²⁸Al in the d5/2–s1/2–d3/2 shell model with a contact force, spin 2

²⁸Al is modelled as five protons and seven neutrons outside an inert ¹⁶O core, in the finite basis of the orbits 0d5/2, 1s1/2 and 0d3/2 at ε = 0, 0.9 and 5.1 MeV. They interact only through the contact force −C b³ δ(r₁ − r₂), for oscillator orbitals of length b, with C = 120 MeV for pairs of isospin 0 and 80 MeV for isospin 1. Bound E, the lowest of the 10,286 levels with spin I = 2.

Bounds are rounded outwards (lower ones down, upper ones up). Gaps come from the printed numbers, and each set of other percentages is rounded to sum to 100%, counting any unlisted rest.

Diagonal elements of the interaction V, in MeV:
d5/2–d5/2, J = 0…5: −4.00, −3.26, −0.91, −1.83, −0.38, −2.86
d5/2–s1/2, J = 2, 3: −0.95, −2.38 (T = 0) and −0.95, 0 (T = 1)
d5/2–d3/2, J = 1…4: −7.20, −2.86, −1.49, −2.86 (T = 0) and 0, −0.46, 0, −1.52 (T = 1)
s1/2–s1/2, J = 0, 1: −3.25, −4.88
s1/2–d3/2, J = 1, 2: −2.38, −1.43 (T = 0) and 0, −0.63 (T = 1)
d3/2–d3/2, J = 0…3: −2.67, −2.40, −0.53, −2.40
Between J = 0 pairs in d5/2, s1/2, d3/2, V ≈ [−4.00, −1.37, −3.27; −1.37, −3.25, −1.12; −3.27, −1.12, −2.67].

Average over all determinants of protons (d5/2)⁵, neutrons (d5/2)⁶ (s1/2)¹. Pair counts times means of the unrounded V, isospin 0 then 1, are 17.5·(−2.5715) + 37.5·(−0.8000) for d5/2–d5/2 and 2.5·(−1.7858) + 8.5·(−0.3968) for d5/2–s1/2. With Σε = 0.9, this centroid, taken without regard to spin, is −81.94.

H is the sum over 66 pairs of V + (ε₁ + ε₂)/11, whose lowest eigenvalues, with their (J, T), are at least −10.801 (1, 0), −7.107 (0, 1), −4.285 (3, 0), −4.005 (2, 0) and −3.830 (1, 0). So E ≥ 66·(−10.801) ≥ −712.87. By Yang's bound one pair state holds at most 12·14/(2·24) = 7/2 pairs, so filling the multiplets gives E ≥ (21/2)·(−10.801) + (21/2)·(−7.107) + (49/2)·(−4.285) + (35/2)·(−4.005) + 3·(−3.830) ≥ −374.60.

Minimizing ⟨H⟩ over two-body density matrices that obey necessary conditions gives a lower bound. Coupled to good angular momentum, the matrix has 63 entries, with ⟨I²⟩ = 6 (which fixes the spin only on average) and ⟨T²⟩ ≥ 2. D, Q and G require ⟨O†O⟩ ≥ 0 for O = aa, a†a† and a†a, and T1 and T2 require ⟨O†O + OO†⟩ ≥ 0 for a†a†a† and a†a†a, in blocks labelled by the rank and isospin of O. Where a row's optimum clearly violates a block not yet imposed, one is named. The last row gives up isospin averaging, to fix exactly Z = 5 valence protons.
conditions | blocks, largest size | E ≥ | gap | violated eigenvalue | time
D | 10, 5 | −358.22 | 1790% | G(2, 0): −3.6 | 20 ms
DQ | 20, 5 | −352.06 | 1748% | G(1, 0): −3.1 | 40 ms
DG | 22, 8 | −120.32 | 163% | Q(3, 0): −0.063 | 60 ms
DQG | 32, 8 | −119.76 | 159% | T2(3/2, 1/2): −0.26 | 70 ms
+T1 | 45, 22 | −114.79 | 125% | T2(3/2, 1/2): −0.13 | 0.1 s
+T2 | 60, 66 | −108.61 | 82% | – | 1 s
+sharp Z | 64, 130 | −104.33 | 53% | – | 12 s
From above, diagonalization (60,170 states, 24 s) gives −96.56. So −104.33 ≤ E ≤ −96.56 MeV, with the lower bound from the +sharp Z row, whose own certificate isn't printed. Gaps to that upper bound are shares of 14.62 MeV, the trial state's gain below the centroid.

In the trial state, the DQG certificate's squares make up its gap of 23.20 MeV (G 81%, Q 14%, D 5%). Of its 12 G blocks, these matter most. Listed, from unrounded values, are the lowest eigenvalue at the DQ optimum, the MeV lost if the block is dropped, its squares' value in the trial state, and the main transitions in its leading square.
block | eigenvalue | loss | value | transitions
(1, 0) | −3.11 | 24 | 1.98 | 47% d3/2→d5/2, 19% d3/2→d3/2, 17% s1/2→s1/2
(1, 1) | −1.33 | 17 | 5.51 | 37% d3/2→d5/2, 24% d5/2→d5/2, 21% d5/2→d3/2
(2, 1) | −1.05 | 8.6 | 2.80 | 32% d3/2→d5/2, 21% d5/2→d5/2, 16% d3/2→s1/2
(3, 0) | −1.49 | 8.3 | 2.56 | 35% d5/2→d5/2, 33% d3/2→d5/2, 16% d3/2→d3/2
(2, 0) | −2.97 | 3.3 | 1.69 | 30% s1/2→d5/2, 29% d5/2→s1/2, 26% d3/2→s1/2
(0, 1) | −1.53 | 2.2 | 1.14 | 78% s1/2→s1/2, 13% d5/2→d5/2, 9% d3/2→d3/2
(3, 1) | −0.66 | 1.9 | 2.95 | 33% d5/2→d5/2, 21% s1/2→d5/2, 21% d5/2→s1/2
(4, 1) | −0.65 | 0.048 | 0.26 | 73% d3/2→d5/2, 15% d5/2→d5/2, 12% d5/2→d3/2

The orbits' occupations (uncertified), and the number of pairs in the fullest J = 0 isotriplet:
optimum | d5/2 | s1/2 | d3/2 | pairs
DQ | 6.00 | 2.00 | 4.00 | 13.20
DQG | 6.45 | 2.15 | 3.40 | 2.09
+T1 | 6.90 | 2.32 | 2.77 | 1.74
+T2 | 7.62 | 2.39 | 2.00 | 2.13
diagonalization | 7.58 | 2.42 | 2.00 | 1.94

With ⟨H⟩ ≤ −96.56 added, the last rung proves that the lowest state has, on average, 4.59 to 10.35 nucleons in d5/2, 0.00 to 4.00 in s1/2 and 0.22 to 4.82 in d3/2. So d5/2 holds at least 0.65 fewer than the 11 of simple filling.